Bounds from closed walks for the Hubbard model of poly(butadiynylene m-phenylene)

An infinite chain of C10H4 units is modelled by one π orbital on each of the sites A, B, C, D, E, F, G, L, M, O (carbon). Each cell's bonds, with the far end's cell offset in brackets, are of six types:
  α: A–B, C–D, with t = 3
  β: E–F, F–G, with t = 2.4
  γ: E–O, G–L, with t = 2.4
  δ: L–M, M–O, with t = 2.4
  ζ: B–C, with t = 2.2
  θ: D–E, G–A(1), with t = 2.2
Coordination numbers are 2 for A, B, C, D, F, L, M and O, and 3 for E and G.

  H = −Σ_bonds t T_ij + Σ_sites U d_i,

with T_ij = Σ_σ (c†_iσ c_jσ + h.c.), n_i = n_i↑ + n_i↓ and d_i = n_i↑ n_i↓. Here U = 6. Energies are in eV. There is n = 1 electron per site, and e is the ground-state energy per site. What do closed walks prove about e and ⟨d⟩?

Bounds are rounded outwards (lower ones down, upper ones up). Gaps come from the printed bounds, as does the percentage after “at least”, which is rounded down.

The Langer–Mattis bound. The lattice is bipartite, so averaging over particle–hole conjugation makes every ⟨n_iσ⟩ = ½. Then b_iσ = (2n_i,−σ − 1)c_iσ has {b, b†} = 1 and ⟨{c, b†}⟩ = 0, so c and b obey Pauli's principle as two orbitals would. Since d = (c†b + b†c)/4 + n_σ/2, H is quadratic in them apart from U/4 per site, and a level ε of the hopping matrix gives the block [[ε, 0.75], [0.75, 0]] for each spin. Filling the negative levels gives
  e ≥ 1.5 − avg √(ε² + 2.25),
where avg is the mean over that matrix's spectrum. The Fermi sea in a staggered magnetic field ±Δ has ⟨d_i⟩ = ¼ − m_i², m_i being its staggered shift of ⟨n_i↑⟩. With |U|m² ≥ 2Δm − Δ²/|U|,
  e ≤ 1.5 + Δ²/6 − avg √(ε² + Δ²).

Let w count the walks of j steps to each site, weighted by the product of their t. Then Σw², averaged over the start, is M_2j = avg ε^2j.
  From A (and likewise D), by j:
    1: 3 on B; 2.2 on G(−1). Σw² = 13.84.
    2: 13.84 on A; 6.6 on C; 5.28 on F(−1), L(−1). Σw² = 290.8624.
    3: 56.04 on B; 55.792 on G(−1); 19.8 on D; 12.672 on E(−1), M(−1). Σw² ≈ 6966.4.
  From B (and likewise C), by j:
    1: 3 on A; 2.2 on C. Σw² = 13.84.
    2: 13.84 on B; 6.6 on G(−1), D. Σw² = 278.6656.
    3: 56.04 on A; 50.248 on C; 15.84 on F(−1), L(−1); 14.52 on E. Σw² ≈ 6378.0.
  From E (and likewise G), by j:
    1: 2.4 on F, O; 2.2 on D. Σw² = 16.36.
    2: 16.36 on E; 6.6 on C; 5.76 on G, M. Σw² = 377.5648.
    3: 55.792 on D; 53.088 on F, O; 27.648 on L; 14.52 on B; 12.672 on A(1). Σw² ≈ 9885.2.
  From F, by j:
    1: 2.4 on E, G. Σw² = 11.52.
    2: 11.52 on F; 5.76 on L, O; 5.28 on D, A(1). Σw² = 254.8224.
    3: 53.088 on E, G; 27.648 on M; 15.84 on C, B(1). Σw² ≈ 6902.9.
  From L (and likewise O), by j:
    1: 2.4 on G, M. Σw² = 11.52.
    2: 11.52 on L; 5.76 on F, O; 5.28 on A(1). Σw² = 226.944.
    3: 53.088 on G; 41.472 on M; 27.648 on E; 15.84 on B(1). Σw² ≈ 5553.6.
  From M, by j:
    1: 2.4 on L, O. Σw² = 11.52.
    2: 11.52 on M; 5.76 on E, G. Σw² = 199.0656.
    3: 41.472 on L, O; 27.648 on F; 12.672 on D, A(1). Σw² ≈ 4525.4.
Carried on to j = 6, this gives M_2 = (2 × 13.84 + 2 × 13.84 + 2 × 16.36 + 11.52 + 2 × 11.52 + 11.52)/10 = 13.416, M_4 = (2 × 290.8624 + 2 × 278.6656 + 2 × 377.5648 + 254.8224 + 2 × 226.944 + 199.0656)/10 = 280.19616, M_6 ≈ 6899.5, M_8 ≈ 182450, M_10 ≈ 5007200 and M_12 ≈ 140490000. Numbers marked ≈ are rounded from exact fractions, which the later steps use.

In x = ε², the square root has negative even derivatives and positive odd ones. So Gauss's quadrature overestimates its mean, and Radau's, with an extra node at x = 0, underestimates it.
  One Gauss node, at M_2: e ≥ 1.5 − √(13.416 + 2.25) ≥ −2.4581.
  One Radau node, at M_4/M_2 ≈ 20.885 with weight M_2²/M_4 ≈ 0.64237, and Δ = 1.8: 1.5 + 0.54 − (0.35763) × 1.8 − (0.64237)√(20.885 + 3.24) gives e ≤ −1.7588.
More nodes are zeros of the orthogonal polynomials P_(j+1) = εP_j − a_j P_(j−1), with a_j = 13.416, 521912/69875, ≈10.454, ≈5.2713, ≈9.9553, ≈5.3405. An equation with ≈ has rounded coefficients, and the nodes solve the exact one. Each sum is of weight × square root, and its bound is certified from unrounded values.
  Gauss, to M_6: x² − 31.339x + 140.24 ≈ 0 at 5.40854 and 25.93022; 0.60980 × 2.76741 + 0.39020 × 5.30850 ≈ 3.75894, so e ≥ −2.2590.
  Radau, to M_8, Δ = 1.36: x² − 36.61x + 250.34 ≈ 0 at 9.09976 and 27.51032; 0.15728 × 1.36000 + 0.53054 × 3.30898 + 0.31218 × 5.41848 ≈ 3.66099, so e ≤ −1.8527.
  Gauss, to M_10: x³ − 46.565x² + 562.33x − 1396.2 ≈ 0 at 3.34078, 14.60011 and 28.62453; 0.41526 × 2.36448 + 0.33578 × 4.10489 + 0.24896 × 5.55649 ≈ 3.74356, so e ≥ −2.2436.
  Radau, to M_12, Δ = 1.19: x³ − 51.906x² + 757.84x − 2733.1 ≈ 0 at 5.38904, 17.44506 and 29.07178; 0.07694 × 1.19000 + 0.43523 × 2.60867 + 0.26763 × 4.34294 + 0.22020 × 5.52158 ≈ 3.60508, so e ≤ −1.8690.
Walks of 16 steps give −2.2413 ≤ e ≤ −1.8730, and of 24 steps give −2.2410 ≤ e ≤ −1.8746, and of 32 steps give −2.2410 ≤ e ≤ −1.8747, in <0.1 s. By Radau's rule the lower formula is at most −2.2409.

Anderson's bound instead spreads one cell of H − μN over equivalent terms of an operator h on the sites C0 D0 E0 F0 M0 O0 (I), B0 C0 D0 E0 F0 G0 (II) and E0 F0 G0 L0 M0 O0 (III), numbered from 1, and takes its lowest level over all particle numbers. Sites are named by position, so B1 is site B of cell 1. The best weights, at μ = 3, round to
  h on I = −0.47 T_12 − 3.29 T_34 − 3.22 T_36 − 0.4 T_56 − 2.5 T_23 + 2.77 d_2 − 0.53 d_1 + 10.16 d_3 + 3.09 d_4 + 3.7 d_6 − 0.49 d_5 − 1.38 n_2 + 0.27 n_1 − 5.08 n_3 − 1.54 n_4 − 1.85 n_6 + 0.25 n_5.
  h on II = −5.53 T_23 − 0.92 T_45 − 0.29 T_56 − 2.2 T_12 − 1.9 T_34 + 9.23 d_3 + 0.99 d_1 + 11.54 d_2 + 1.64 d_4 − 0.38 d_6 + 2.38 d_5 − 4.62 n_3 − 0.5 n_1 − 5.77 n_2 − 0.82 n_4 + 0.19 n_6 − 1.19 n_5.
  h on III = −0.3(T_12 + T_23)/2 − 1.58(T_16 + T_34)/2 − 4.4(T_45 + T_56)/2 + 0.58(d_1 + d_3)/2 + 0.53 d_2 + 8.3(d_4 + d_6)/2 + 6.49 d_5 − 0.29(n_1 + n_3)/2 − 0.27 n_2 − 4.15(n_4 + n_6)/2 − 3.25 n_5.
With 0, 1, 2, … electrons the lowest levels are about 0.00, −8.87, −14.81, −16.13, −17.19, −17.303, −17.298, −17.294, −17.17, −16.10, −14.78, −8.84, 0.04 on I; 0.00, −11.16, −18.64, −20.63, −22.05, −22.457, −22.460, −22.458, −22.06, −20.64, −18.65, −11.18, −0.02 on II; 0.00, −5.87, −10.10, −11.70, −12.48, −12.88, −13.104, −12.88, −12.49, −11.71, −10.11, −5.89, −0.02 on III. The proved minima give e ≥ [−17.3035 − 22.4605 − 13.1044 + 3 × 10]/10 ≥ −2.2869. A separate certificate, not shown, has less rounded coefficients, and its own minima over all particle numbers give −2.2863.
Below, U varies, and the best bounds' gap is relative to |upper bound|.
U | Langer–Mattis | cluster | upper bound | gap
1.5 | −3.0153 | −3.1664 | −2.9887 | 0.89%
3 | −2.7163 | −2.8432 | −2.6138 | 3.9%
6 | −2.2410 | −2.2863 | −1.8747 | 20%
12 | −1.6169 | −1.5062 | −1.0635 | 42%
24 | −0.9945 | −0.8119 | −0.5517 | 47%
The cluster is better at U = 12 and 24. At large U the two formulas tend to −26.832/|U| and −13.416/|U|.

At U = 6, a matrix-product state of bond dimension 100 improves the upper bound to −2.1194, so at least 66% of the gap between the two 32-step bounds lies on the upper side. Thus −2.2410 ≤ e ≤ −2.1194 eV. The lower bound comes from walks of 32 steps, by a separate certificate that is not shown. Since e is concave in U with slope ⟨d⟩, the chord to U = 12 gives ⟨d⟩ ≥ (−1.5062 + 2.1194)/6 ≥ 0.102, and that to U = 3 gives ⟨d⟩ ≤ (−2.1194 + 2.7163)/3 ≤ 0.199. Uncertified, the lower formula's slope is 0.136, and the best trial state has 0.164.